Three strictly correlated electrons in a dot of 15 squares

In the continuous plane, the density ρ is constant on unit squares, listed with their lowest corners: A (0,0) 0.15, B (1,0) 0.1, C (2,0) 0.2, D (3,0) 0.3, E (0,1) 0.3, F (1,1) 0.15, G (2,1) 0.1, H (3,1) 0.2, J (0,2) 0.3, K (1,2) 0.3, L (2,2) 0.15, M (3,2) 0.1, P (0,3) 0.1, Q (1,3) 0.25, R (2,3) 0.3. Pairs at distance d repel with w = 1/d. V is the least mean repulsion of any plan, a joint distribution of the 3 positions with density ρ.

Bounds on V are rounded outwards (lower ones down, upper ones up). Gaps come from the printed numbers.

With ∫rρ = (5.6, 5.9) and ∫r²ρ = 29.70, the mean d² of a pair is at most (29.70 − 66.17/3) ≈ 7.64, which would need a fixed centre of mass. As w is falling and convex in d², V ≥ 1.085.

A plan on cell centres becomes a continuous one, with the same distances, when all particles slide together across their cells. This one gives V ≤ 1.239:
probability | cells | d² | repulsion, rounded
0.05 | AHK | 10, 5, 5 | 0.316 + 0.447 + 0.447 = 1.210
0.1 | AKM | 5, 13, 4 | 0.447 + 0.277 + 0.500 = 1.224
0.1 | BLP | 5, 10, 5 | 0.447 + 0.316 + 0.447 = 1.210
0.2 | CJR | 8, 9, 5 | 0.354 + 0.333 + 0.447 = 1.134
0.1 | DEK | 10, 8, 2 | 0.316 + 0.354 + 0.707 = 1.377
0.15 | DFQ | 5, 13, 4 | 0.447 + 0.277 + 0.500 = 1.224
0.05 | DJL | 13, 5, 4 | 0.277 + 0.447 + 0.500 = 1.224
0.05 | EGR | 4, 8, 4 | 0.500 + 0.354 + 0.500 = 1.354
0.05 | EHK | 9, 2, 5 | 0.333 + 0.707 + 0.447 = 1.487
0.1 | EHQ | 9, 5, 8 | 0.333 + 0.447 + 0.354 = 1.134
0.05 | GJR | 5, 4, 5 | 0.447 + 0.500 + 0.447 = 1.394

For a lower bound, take any plan and round each coordinate up or down at random, independently and without bias, to a mesh of spacing h. That adds a variance of h²/6 on average, so if w″ ≤ κ the repulsion rises by at most κh²/6 for each pair and axis, or κh² in all. Lowering 1/d to (3c² − d²)/(2c³) for d < c makes κ = 2/c³. Whatever the plan, each cell's weight goes equally to its corners, giving node occupations m. So for any potential u on the nodes, the rounded plan costs at least the mesh bound, Σmu + min(repulsion − Σu), minimized over all their configurations. For h = 1 and c = 2.6, with an optimal u rounded:
y = 0, x = 0, 1, 2, 3, 4: m = 0.0375, 0.0625, 0.075, 0.125, 0.075; u = 0.022, 0.142, 0.174, 0.115, 0
y = 1, x = 0, 1, 2, 3, 4: m = 0.1125, 0.175, 0.1375, 0.2, 0.125; u = 0.157, 0.321, 0.369, 0.28, 0.115
y = 2, x = 0, 1, 2, 3, 4: m = 0.15, 0.2625, 0.175, 0.1375, 0.075; u = 0.216, 0.389, 0.472, 0.342, 0.137
y = 3, x = 0, 1, 2, 3, 4: m = 0.1, 0.2375, 0.25, 0.1375, 0.025; u = 0.157, 0.322, 0.37, 0.281, 0.115
y = 4, x = 0, 1, 2, 3: m = 0.025, 0.0875, 0.1375, 0.075; u = 0.023, 0.143, 0.175, 0.116
Rounded down, Σmu is 0.7785 and the minimum is 0.3145, with particles at (0, 1), (3, 1) and (2, 3).

Finer meshes, with upper bounds from sliding plans across cells of side h (the best of which stands for V in gap/V), give
h | nodes | c | mesh bound | κh², rounded up | V ≥ | V ≤ | gap/V | time
1 | 24 | 2.6 | 1.093 | 0.114 | 0.979 | 1.239 | 22% | 0.03 s
1/2 | 77 | 2.3 | 1.139 | 0.042 | 1.097 | 1.187 | 7.6% | 0.1 s
1/3 | 160 | 2.3 | 1.144 | 0.019 | 1.125 | 1.179 | 4.6% | 0.7 s
1/4 | 273 | 2.2 | 1.153 | 0.012 | 1.141 | 1.177 | 3.1% | 3 s

Averages over the finest plan (uncertified):
one electron in | the others' centre | nearest neighbour
A, around (0.5, 0.5) | (2.2, 2.4) | 2.4
B, around (1.5, 0.5) | (1.9, 2.7) | 2.3
C, around (2.5, 0.5) | (1.6, 2.8) | 2.5
D, around (3.5, 0.5) | (1.3, 2.6) | 2.7
E, around (0.5, 1.5) | (2.6, 2.1) | 2.2
F, around (1.5, 1.5) | (2.3, 2.5) | 2.1
G, around (2.5, 1.5) | (1.1, 2.6) | 2.3
H, around (3.5, 1.5) | (1.0, 2.0) | 2.5
J, around (0.5, 2.5) | (2.4, 1.8) | 2.2
K, around (1.5, 2.5) | (2.1, 1.5) | 2.2
L, around (2.5, 2.5) | (1.3, 1.5) | 2.1
M, around (3.5, 2.5) | (1.1, 1.8) | 2.4
P, around (0.5, 3.5) | (2.4, 1.4) | 2.2
Q, around (1.5, 3.5) | (2.1, 1.3) | 2.2
R, around (2.5, 3.5) | (1.6, 1.5) | 2.2